Bazley's matrices for the lowest Dᵒ state of two particles of masses 3/2 and 1 around a charge 2

In the continuum, with a fixed nucleus, in units of 1/2 bohr and 4 hartree,
H = p₁²/3 + p₂²/2 − 1/r₁ − 1/r₂ + 1/(2r₁₂).
Bound E, the bottom of the spectrum with L = 2 and odd parity.

Final and intermediate bounds are rounded outwards (lower ones down, upper ones up), with their coefficients rounded in the safe direction. Gaps come from the printed bounds.

1. No repulsion. The lowest Dᵒ levels Eₖ are −35/144 (2p3d), −7/32 (2p4d), −5/24 (3d2p) and −83/400 (2p5d), with the continuum at −3/16, so E ≥ −0.24306. The radial functions, before normalizing, are
2p of particle 1: r·e^(−3r/4); 3d of particle 1: r²e^(−r/2); 3d of particle 2: r²e^(−r/3); 4d of particle 2: (12r² − r³)e^(−r/4); 2p of particle 2: r·e^(−r/2).

2. The matrix B of r₁₂. With x < y the two radii, r₁₂'s Legendre series contains (x²/(3y) + y)P₀, (x³/(5y²) − x)P₁, (x⁴/(7y³) − x²/(3y))P₂ and (x⁵/(9y⁴) − x³/(5y²))P₃. Call the radial integrals Dₖ. For example, particle 1's 2p cloud, spherically averaged, lies at a mean distance r + 40/(9r) − (40/(9r) + 10/3 + r + r²/8)e^(−3r/2) from a point at radius r.
B₁₁ = D₀ − D₂/5 ≈ 11.0706, with D₀ ≈ 10.9913, D₂ ≈ −0.3967
B₁₂ = D₀ − D₂/5 ≈ −3.24933, with D₀ ≈ −3.263361, D₂ ≈ −0.070177
B₂₂ = D₀ − D₂/5 ≈ 21.3243, with D₀ ≈ 21.27644, D₂ ≈ −0.23923
B₁₃ = D₁/5 − 3D₃/35 ≈ −0.331374, with D₁ ≈ −1.706595, D₃ ≈ −0.116023
B₂₃ = D₁/5 − 3D₃/35 ≈ −0.150019, with D₁ ≈ −0.776302, D₃ ≈ −0.061149
B₃₃ = D₀ − D₂/5 ≈ 8.71406, with D₀ = 3289/384, D₂ = −143/192

3. Projecting the repulsion. On any span of these states, 1/(2r₁₂) ≥ B⁻¹/2 by Cauchy–Schwarz, while states outside it keep at least the next bare level. With 2p3d alone, B₁₁ ≤ 11.071 gives E ≥ min(−35/144 + 1/(2·11.071), −7/32) = −0.21875.
For more states, let M = 2B + diag(1/(Eₖ − e)). By Sylvester's law of inertia, the projected operator has as many levels below e as there are Eₖ < e, less the number of M's negative pivots. Each M below comes from the rounded B, and its pivots have the same signs with the exact B.
With 2p4d added, at e = −0.20834, above two bare levels, M ≈ [−6.6643, −6.49866; −6.49866, −53.4129] has pivots −6.66, −47.1. So E ≥ −0.20834, where the unprojected 3d2p stops it.
With 3d2p added, at e = −0.2075, above three bare levels, M ≈ [−5.9838, −6.49866, −0.662748; −6.49866, −46.2403, −0.300038; −0.662748, −0.300038, −1182.57188] has pivots −5.98, −39.2, −1182. So E ≥ −0.2075, where the unprojected 2p5d stops it.

4. A trial state. Couple the orbitals r·e^(−9r) (p) and r²e^(−2r) (d), which have ⟨p²⟩ = 81 and 4, and ⟨1/r⟩ = 9/2 and 2/3.
The first has the potential 1/r − (1/r + 27/2 + 81r + 243r²)e^(−18r), which over the second's radial density (1024r⁶/45)e^(−4r) gives F⁰ ≈ 2/3 − 0.000024 − 0.000089 − 0.000169 − 0.000185 ≈ 0.666200. Slater's other integral is F² ≈ 0.046430, and 1/r₁₂ gives F⁰ − F²/5 ≈ 0.656914.
Multiplying the exponents by t gives ⟨H⟩ ≤ 29t² − 4.838209t, whose minimum at t ≈ 0.08342 proves E ≤ −0.20179.

Result: −0.2075 ≤ E ≤ −0.20179. Relative to the trial energy's rise above step 1, 0.04127, the gaps are 41.1% (one state), 15.9% (two states) and 13.8% (three states). Removing the outer particle within this sector takes between 0.0571 and 0.08 hartrees.

Second case. With a fixed nucleus, in units of 1/3 bohr and 9 hartree,
H = p₁²/3 + p₂²/2 − 1/r₁ − 1/r₂ + 1/(3r₁₂).

1. No repulsion. As in the last case.

2. The matrix B of r₁₂. As in the last case.

3. Projecting the repulsion. On any span of these states, 1/(3r₁₂) ≥ B⁻¹/3 by Cauchy–Schwarz, while states outside it keep at least the next bare level. With 2p3d alone, B₁₁ ≤ 11.071 gives E ≥ min(−35/144 + 1/(3·11.071), −7/32) = −0.21875.
For more states, let M = 3B + diag(1/(Eₖ − e)).
With 2p4d added, at e = −0.21360, above two bare levels, M ≈ [−0.7377, −9.74799; −9.74799, −130.2019] has pivots −0.74, −1.39. So E ≥ −0.21360.
With 3d2p added, at e = −0.21360, above two bare levels, M ≈ [−0.7377, −9.74799, −0.994122; −9.74799, −130.2019, −0.450057; −0.994122, −0.450057, 216.01560] has pivots −0.74, −1.39, 333. So E ≥ −0.21360.

4. A trial state. Couple the orbitals r·e^(−10r) (p) and r²e^(−3r) (d), which have ⟨p²⟩ = 100 and 9, and ⟨1/r⟩ = 5 and 1.
The first has the potential 1/r − (1/r + 15 + 100r + 1000r²/3)e^(−20r), which over the second's radial density 388.8r⁶e^(−6r) gives F⁰ ≈ 1 − 0.0001510 − 0.0005228 − 0.0009384 − 0.0009624 = 0.9974254. Slater's other integral is F² ≈ 0.1181844, and 1/r₁₂ gives F⁰ − F²/5 ≈ 0.973789.
Multiplying the exponents by t gives ⟨H⟩ ≤ 37.83334t² − 5.675403t, whose minimum at t ≈ 0.07501 proves E ≤ −0.21284.

Result: −0.2136 ≤ E ≤ −0.21284. Relative to the trial energy's rise above step 1, 0.03022, the gaps are 19.6% (one state), 2.5% (two states) and 2.5% (three states). Removing the outer particle within this sector takes between 0.2280 and 0.2349 hartrees.

Third case. With a fixed nucleus, in units of 1/4 bohr and 16 hartree,
H = p₁²/3 + p₂²/2 − 1/r₁ − 1/r₂ + 1/(4r₁₂).

1. No repulsion. As in the last case.

2. The matrix B of r₁₂. With x < y the two radii, r₁₂'s Legendre series contains (x²/(3y) + y)P₀, (x³/(5y²) − x)P₁, (x⁴/(7y³) − x²/(3y))P₂ and (x⁵/(9y⁴) − x³/(5y²))P₃. Call the radial integrals Dₖ. For example, particle 1's 2p cloud, spherically averaged, lies at a mean distance r + 40/(9r) − (40/(9r) + 10/3 + r + r²/8)e^(−3r/2) from a point at radius r.
B₁₁ = D₀ − D₂/5 ≈ 11.07065, with D₀ ≈ 10.991305, D₂ ≈ −0.396723
B₁₂ = D₀ − D₂/5 ≈ −3.249325, with D₀ ≈ −3.2633607, D₂ ≈ −0.0701774
B₂₂ = D₀ − D₂/5 ≈ 21.32428, with D₀ ≈ 21.276438, D₂ ≈ −0.239225
B₁₃ = D₁/5 − 3D₃/35 ≈ −0.3313743, with D₁ ≈ −1.7065955, D₃ ≈ −0.1160225
B₂₃ = D₁/5 − 3D₃/35 ≈ −0.1500190, with D₁ ≈ −0.7763017, D₃ ≈ −0.0611486
B₃₃ = D₀ − D₂/5 ≈ 8.714063, with D₀ = 3289/384, D₂ = −143/192

3. Projecting the repulsion. On any span of these states, 1/(4r₁₂) ≥ B⁻¹/4 by Cauchy–Schwarz, while states outside it keep at least the next bare level. With 2p3d alone, B₁₁ ≤ 11.071 gives E ≥ min(−35/144 + 1/(4·11.071), −7/32) ≥ −0.22048.
For more states, let M = 4B + diag(1/(Eₖ − e)).
With 2p4d added, at e = −0.22036, above one bare level, M ≈ [0.22111, −12.997300; −12.997300, 706.41513] has pivots 0.22, −57.6. So E ≥ −0.22036.
With 3d2p added, at e = −0.22035, above one bare level, M ≈ [0.24052, −12.997300, −1.3254972; −12.997300, 710.29712, −0.6000760; −1.3254972, −0.6000760, 118.074005] has pivots 0.24, 7.94, −546. So E ≥ −0.22035.

4. A trial state. Couple the orbitals r·e^(−3r) (p) and r²e^(−r) (d), which have ⟨p²⟩ = 9 and 1, and ⟨1/r⟩ = 3/2 and 1/3.
The first has the potential 1/r − (1/r + 9/2 + 9r + 9r²)e^(−6r), which over the second's radial density (8r⁶/45)e^(−2r) gives F⁰ ≈ 1/3 − 0.0000814 − 0.0002747 − 0.0004807 − 0.0004807 ≈ 0.332016. Slater's other integral is F² = 3069/65536, and 1/r₁₂ gives F⁰ − F²/5 ≈ 0.322650.
Multiplying the exponents by t gives ⟨H⟩ ≤ 3.5t² − 1.752670t, whose minimum at t ≈ 0.2504 proves E ≤ −0.21941.

Result: −0.22035 ≤ E ≤ −0.21941. Relative to the trial energy's rise above step 1, 0.02365, the gaps are 4.5% (one state), 4.0% (two states) and 4.0% (three states). Removing the outer particle within this sector takes between 0.510 and 0.526 hartrees.